Testing the harmonic approximation for an oscillator with a non-polynomial term in three dimensions

(a) A particle in three dimensions has H = −∇² + V with V = r²/4 − 10/(1 + r²) − 10/(1 + r²)² (ħ²/2m = 1). E₀ is its lowest energy with angular momentum ℓ = 1. Let C be the estimate of E₀ from the harmonic approximation at the minimum of V. Prove or refute the claim E₀ ≥ C.
(b) As in (a), with V = r²/2 − 10/(1 + r²) − 10/(1 + r²)².
(c) As in (a), with V = 4r² − 10/(1 + r²) − 10/(1 + r²)².

Bounds are rounded outwards (lower ones down, upper ones up), and in the proof C is rounded towards E₀. Gaps and percentages come from the rounded numbers as printed.

(a) Writing ψ = rYf(r), with Y a spherical harmonic, makes f a radial function in 5 dimensions, with ∇²f = f″ + 4f′/r and weight r⁴. Put y = 1/(1 + r²) ∈ (0, 1], so that y′ = −2ry², r² = 1/y − 1 and V = 1/(4y) − 1/4 − 10y − 10y².

V is least at r = 0, where V ≈ −20 + (121/4)r², a 5-dimensional oscillator. So C = −20 + 5(11/2) = 15/2 = 7.5.

The state f = y^a has ⟨yⁿ⁺¹⟩/⟨yⁿ⟩ = (4a + 2n − 5)/(2(2a + n)), and kinetic energy 5a(4a − 5)/(2(2a + 1)). So ⟨H⟩ = 5a(4a − 5)/(2(2a + 1)) + (2a − 1)/(2(4a − 7)) − 1/4 − 5(4a − 5)/(2a) − 5(4a − 5)(4a − 3)/(4a(2a + 1)), which has a minimum near a = 2.48, and a = 5/2 gives E₀ ≤ 125/24 + 2/3 − 1/4 − 5 − 35/12 = −55/24 < −2.29. That is less than C, so the claim is false.

A valid lower bound. For real W(r), integrating ‖f′ + Wf‖² by parts gives H = A†A + U, with A = d/dr + W and U = V + div W − W², where div W = W′ + 4W/r. As A†A ≥ 0, E₀ ≥ inf U, and a number lies under U if the difference can be written with no negative term. With W = r(a + by + ky²), U = (1/4 − a²)/y + a² − 2ab + 5a − 1/4 + (2ab − 2ak − b² + 3b − 10)y + (2ak + b² − 2bk + 2b + k − 10)y² + (2bk − k² + 4k)y³ + k²y⁴, and inf U is largest near a = 0.500, b = 3.64 and k = −0.664. For W = r(1/2 + 29y/8 − 5y²/8),
  div W = 5/2 + 87y/8 + 53y²/8 − 5y³/2 and W² = 1/(4y) + 27/8 + 569y/64 − 1091y²/64 + 315y³/64 − 25y⁴/64
  U = −9/8 − 513y/64 + 875y²/64 − 475y³/64 + 25y⁴/64
  U + 263/100 = (y − 9/20)²[(1 − y)(855/128 − 25y/64) + 307/1024] + (1/4)(y − 387/640)² + 79/327680 ≥ 0
so E₀ ≥ −263/100 = −2.63.

So −2.63 ≤ E₀ ≤ −2.29, a gap of 1.9% of the height above the bottom of the well (17.5). Numerically (uncertified) E₀ ≈ −2.519. On the same scale the lower bound misses it by 0.63%, and the upper by 1.3%. C = 7.5 lies above the numerical E₀ by 57% of that scale.

(b) Put y = 1/(1 + r²) ∈ (0, 1], so that y′ = −2ry², r² = 1/y − 1 and V = 1/(2y) − 1/2 − 10y − 10y².

V is least at r = 0, where V ≈ −20 + (61/2)r², a 5-dimensional oscillator. So C = −20 + 5√(61/2) = 5√122/2 − 20 > 7.61.

The state f = y^a has ⟨yⁿ⁺¹⟩/⟨yⁿ⟩ = (4a + 2n − 5)/(2(2a + n)), and kinetic energy 5a(4a − 5)/(2(2a + 1)). So ⟨H⟩ = 5a(4a − 5)/(2(2a + 1)) + (2a − 1)/(4a − 7) − 1/2 − 5(4a − 5)/(2a) − 5(4a − 5)(4a − 3)/(4a(2a + 1)), which has a minimum near a = 2.59, and a = 5/2 gives E₀ ≤ 125/24 + 4/3 − 1/2 − 5 − 35/12 = −15/8 < −1.87. That is less than C, so the claim is false.

A valid lower bound. With W = r(a + by), U = (1/2 − a²)/y + a² − 2ab + 5a − 1/2 + (2ab − b² + 3b − 10)y + (b² + 2b − 10)y², and inf U is largest near a = 0.707 and b = 3.06. For W = r(7/10 + 3y),
  div W = 7/2 + 9y + 6y² and W² = 49/(100y) + 371/100 + 24y/5 − 9y²
  U = 1/(100y) − 71/100 − 29y/5 + 5y²
  y(U + 12/5) = 1/100 + 169y/100 − 29y²/5 + 5y³ = 5y(y − 29/50)² + 1/100 + y/125 ≥ 0
so E₀ ≥ −12/5 = −2.4.

So −2.40 ≤ E₀ ≤ −1.87, a gap of 3.0% of the height above the bottom of the well (17.8). Numerically (uncertified) E₀ ≈ −2.177. On the same scale the lower bound misses it by 1.3%, and the upper by 1.7%. C ≈ 7.613 lies above the numerical E₀ by 55% of that scale.

(c) Put y = 1/(1 + r²) ∈ (0, 1], so that y′ = −2ry², r² = 1/y − 1 and V = 4/y − 4 − 10y − 10y².

V is least at r = 0, where V ≈ −20 + 34r², a 5-dimensional oscillator. So C = −20 + 5√34 > 9.15.

The state f = y^a has ⟨yⁿ⁺¹⟩/⟨yⁿ⟩ = (4a + 2n − 5)/(2(2a + n)), and kinetic energy 5a(4a − 5)/(2(2a + 1)). So ⟨H⟩ = 5a(4a − 5)/(2(2a + 1)) + 8(2a − 1)/(4a − 7) − 4 − 5(4a − 5)/(2a) − 5(4a − 5)(4a − 3)/(4a(2a + 1)), which has a minimum near a = 3.26, and a = 3 gives E₀ ≤ 15/2 + 8 − 4 − 35/6 − 15/4 = 23/12 < 1.92. That is less than C, so the claim is false.

A valid lower bound. With W = ary, U = 4/y − 4 + (−a² + 3a − 10)y + (a² + 2a − 10)y², and inf U is largest near a = 5.19. For W = 5ry,
  div W = 15y + 10y² and W² = 25y − 25y²
  U = 4/y − 4 − 20y + 25y²
  y(U + 1/2) = 4 − 7y/2 − 20y² + 25y³ = 25y(y − 3/5)² + 10(y − 5/8)² + 3/32 ≥ 0
so E₀ ≥ −1/2 = −0.5.

So −0.50 ≤ E₀ ≤ 1.92, a gap of 11% of the height above the bottom of the well (21.2). Numerically (uncertified) E₀ ≈ 1.244. On the same scale the lower bound misses it by 8.2%, and the upper by 3.2%. C ≈ 9.155 lies above the numerical E₀ by 37% of that scale.